The π–π dispersion coefficient between divinyl ketone and tropothione

Divinyl ketone, C₅H₆O, is the planar all-trans zigzag CH₂–CH–C(O)–CH–CH₂, numbered 1 to 5 in that order, with O6 on C3. Its chain bonds lie in the yz plane at ±30° to +y, with the even atoms towards +z, and all its angles are 120°. Its bonds, and their symmetric copies, are C1–C2 = 1.34, C2–C3 = 1.50, C3–O6 = 1.22 and C–H = 1.09 Å. It is described by 6 π electrons (38 more are frozen) in 6 orbitals: π₁² π₂² π₃² of Hartree–Fock (RHF) in cc-pVDZ, and the 3 virtual π combinations closest to the STO-3G space.

Tropothione, C₇H₆S, is the planar ring C(S)–CH–CH–CH–CH–CH–CH, numbered 1 to 7 in that order, with S8 on C1. The ring atoms lie on a circle in the yz plane, with z pointing from its centre to C1 and numbers increasing from +z towards +y, and outside bonds are radial. Its bonds, and their symmetric copies, are C1–C2 = 1.45, C2–C3 = 1.37, C3–C4 = 1.43, C4–C5 = 1.37, C1–S8 = 1.68 and C–H = 1.09 Å. It is described by 8 π electrons (56 more are frozen) in 8 orbitals: π₁² π₂² π₃² π₄² of Hartree–Fock (RHF) in cc-pVDZ, and the 4 virtual π combinations closest to the STO-3G space.

Each is in the lowest totally symmetric singlet state of its Coulomb Hamiltonian, whose rounded integrals define a finite-basis problem. Let s and ω be the squared transition dipoles along an axis i and the excitation energies of divinyl ketone, s′ and ω′ those of tropothione along j, and X_ij = Σss′/(ω + ω′). Bound the dispersion energy −C₆/R⁶ in atomic units from moments of the two spectra. Bounds are rounded outwards. Widths are taken from the printed bounds; other table entries, intermediate steps and diagnostics use unrounded values.

As exceptions, the intervals for C₆, the geometric mean and Tang's rule come from other printed intervals. So does any percentage after “at least”, which is rounded down.

In each energy, 1/(ω + ω′) has derivatives of alternating sign. So Gauss's rule from k Lanczos steps (a₁ is the mean ω, b₁ its spread) bounds X from below, and Radau's, with one more line at the gap Δ, from above. The ground states and gaps come from untimed diagonalizations, and are then verified. Each row gives a spectrum's main excitation, its moments, and both rules as strengths at energies (π orbitals give no dipole along x):
spectrum | largest part | Δ | Σs | a₁ | b₁ | Radau, k = 1 | a₂ | Gauss, k = 2
divinyl ketone, y | 63% π₂ → π₄ | 0.354 | 4.147 | 0.4150 | 0.0686 | 2.313 at 0.3540, 1.833 at 0.4920 | 0.6397 | 3.843 at 0.3958, 0.304 at 0.6589
divinyl ketone, z | 35% π₃ → π₆ | 0.355 | 2.562 | 0.5296 | 0.0912 | 0.549 at 0.3550, 2.013 at 0.5772 | 0.7208 | 2.208 at 0.4931, 0.354 at 0.7573
tropothione, z | 65% π₄ → π₅ | 0.214 | 10.58 | 0.3034 | 0.109 | 6.31 at 0.2140, 4.27 at 0.4356 | 0.5227 | 9.04 at 0.2587, 1.53 at 0.5675
tropothione, y | 36% π₂ → π₆ | 0.189 | 4.491 | 0.4063 | 0.0905 | 0.664 at 0.1890, 3.827 at 0.4440 | 0.6273 | 3.982 at 0.3740, 0.508 at 0.6597

The gaps alone give X_yz ≤ 4.147×10.58/(0.354 + 0.214) ≈ 77.3, and the means give X_yz ≥ 4.147×10.58/(0.4150 + 0.3034) ≈ 61.0. The two-line Radau spectra give X_yz ≤ 2.313×6.31/0.5680 + 2.313×4.27/0.7896 + 1.833×6.31/0.7060 + 1.833×4.27/0.9276 ≈ 63.1, and the Gauss ones X_yz ≥ 3.843×9.04/0.6545 + 3.843×1.53/0.9633 + 0.304×9.04/0.9176 + 0.304×1.53/1.2264 ≈ 62.5. Averaged over orientations, C₆ = ⅔(X_yz + X_yy + X_zz + X_zy).
k | Lanczos ms | X_yz | X_yy | X_zz | X_zy | C₆ | width/middle
1 | 3 | [61.0, 63.1] | [22.67, 23.21] | [32.5, 33.6] | [12.29, 12.59] | [85.6, 88.4] | 3.2%
2 | 6 | [62.58, 62.72] | [23.021, 23.057] | [33.309, 33.386] | [12.487, 12.508] | [87.59, 87.79] | 0.23%
3 | 8 | [62.676, 62.688] | [23.0432, 23.0471] | [33.3682, 33.3745] | [12.5023, 12.5041] | [87.726, 87.743] | 0.019%

From k = 2, taking only divinyl ketone to k = 3 closes 34% of the unrounded width, and taking only tropothione there closes 56%.

At a fixed orientation, the pair of axes along the separation (listed first) counts four times and each transverse pair once. For example:
axes of divinyl ketone | parallel axes of tropothione | C₆ | k = 3
x, y, z | x, y, z | X_yy + X_zz | [56.411, 56.422]
x, y, z | x, z, y | X_yz + X_zy | [75.178, 75.193]
x, y, z | z, x, y | X_zy | [12.5023, 12.5041]
x, y, z | y, x, z | X_zz | [33.3682, 33.3745]
z, x, y | x, y, z | X_yz | [62.676, 62.688]
z, x, y | x, z, y | X_yy | [23.0432, 23.0471]
z, x, y | z, x, y | X_yy + 4X_zz | [156.516, 156.546]

With up to 14 steps, the like pairs' coefficients are C in [33.346, 33.347] (divinyl ketone) and C′ in [238.95, 238.96] (tropothione). Their geometric mean, [89.263, 89.268], is an upper bound by Cauchy–Schwarz, and is at least 1.7% too high. With the mean polarizabilities α in [10.108, 10.109] and α′ in [33.223, 33.224], Tang's rule 2CC′/(Cα′/α + C′α/α′) gives [87.415, 87.422], at least 0.34% too low.